The size of the ground state of the sech well, from energies alone

In the continuum in three dimensions, H = −∇² + V(r) (ħ = 1, mass ½), with V(r) = −120 sech(r). Without its wavefunction, bound the ground state's kinetic energy ⟨T⟩, ⟨r²⟩, ⟨1/r⟩, the probability P of r < 0.6, and the polarizability α, defined by the second-order shift −½αF² under a potential Fz. Each gap is relative to the middle of its interval.

Bounds are rounded outwards (lower ones down, upper ones up), and the least transition energy Δ is rounded down. Gaps and other percentages come from the printed numbers.

Validated node counts give −98.27087 < E < −98.27086 for the ground state, and put the lowest p level above −84.79505. So every dipole transition costs at least Δ = 13.4758. The Thomas–Reiche–Kuhn sum Σ(Eₙ − E)|⟨n|z|0⟩|² = 1 then gives ⟨r²⟩ ≤ 3/Δ ≤ 0.22263 and ⟨T⟩ ≥ 3Δ/4 ≥ 10.106 (Bertlmann–Martin).

For any f, the ground-state energy E(δ) of H + δf is concave in δ, with slope ⟨f⟩ at 0. So ⟨f⟩ lies between (E(δ) − E)/δ and (E − E(−δ))/δ, which need only lower bounds on E(±δ) and the upper bound on E. A numerical wavefunction was used to choose the size of δ, but any δ gives valid bounds.

For f = T, which changes the mass:
δ | E(δ) above | lower | E(−δ) above | upper | gap
0.1 | −97.2848 | 9.86 | −99.3149 | 10.45 | 5.8%
0.02 | −98.06929 | 10.07 | −98.47476 | 10.20 | 1.3%
0.004 | −98.23037 | 10.122 | −98.31146 | 10.150 | 0.28%

For f = r², H − δf is unbounded below, which gives no upper bound:
δ | E(δ) above | lower
5 | −97.19183 | 0.2158
1 | −98.04987 | 0.2209
0.2 | −98.22645 | 0.22205

For f = 1/r:
δ | E(δ) above | lower | E(−δ) above | upper | gap
0.5 | −96.81006 | 2.921 | −99.77291 | 3.005 | 2.8%
0.1 | −97.97548 | 2.953 | −98.56791 | 2.971 | 0.61%
0.02 | −98.21166 | 2.9600 | −98.33014 | 2.9640 | 0.14%

For P, f is 1 inside r = 0.6 and 0 outside:
δ | E(δ) above | lower | E(−δ) above | upper | gap
2 | −96.6523 | 0.809 | −99.9221 | 0.826 | 2.1%
0.4 | −97.94442 | 0.8161 | −98.59862 | 0.8194 | 0.40%
0.08 | −98.20547 | 0.81737 | −98.33632 | 0.81825 | 0.11%

From ⟨T⟩ ≤ 10.15, Heisenberg's inequality gives ⟨r²⟩ ≥ 2.25/⟨T⟩ ≥ 0.22167, and its Coulomb version gives ⟨1/r⟩ ≤ √⟨T⟩ ≤ 3.1860. The first is exact for a Gaussian and the second for an exponential. At the uncertified true values, ⟨T⟩ ≈ 10.136, ⟨r²⟩ ≈ 0.22239 and ⟨1/r⟩ ≈ 2.9621, these two inequalities miss by 0.18% and 7.5%, while the sum rule misses ⟨r²⟩ by 0.11% and ⟨T⟩ by 0.30%.

Altogether 0.22205 ≤ ⟨r²⟩ ≤ 0.22263. Since α = 2Σ|⟨n|z|0⟩|²/(Eₙ − E), Cauchy–Schwarz with the sum rule gives α ≥ ⟨r²⟩²/4.5 ≥ 0.010956 (Kirkwood), and replacing each denominator by Δ gives α ≤ 2⟨r²⟩/(3Δ) ≤ 0.011014.

The same steps for other parameters, each with its own small δ:
- V = −2 sech(r) has Δ = 0.22995 and 0.1724 ≤ ⟨T⟩ ≤ 0.3995, so 5.632 ≤ ⟨r²⟩ ≤ 13.05, which miss the uncertified 6.7830 by 17% and 92%. Concavity gives ⟨r²⟩ ≥ 6.742, so 10.1 ≤ α ≤ 37.9.
- V = −8 sech(r) has Δ = 2.1454 and 1.609 ≤ ⟨T⟩ ≤ 1.71, so 1.315 ≤ ⟨r²⟩ ≤ 1.399, which miss the uncertified 1.3590 by 3.2% and 2.9%. Concavity gives ⟨r²⟩ ≥ 1.354, so 0.407 ≤ α ≤ 0.435.
- V = −30 sech(r) has Δ = 5.7917 and 4.343 ≤ ⟨T⟩ ≤ 4.405, so 0.5107 ≤ ⟨r²⟩ ≤ 0.518, which miss the uncertified 0.51538 by 0.91% and 0.51%. Concavity gives ⟨r²⟩ ≥ 0.5145, so 0.0588 ≤ α ≤ 0.0597.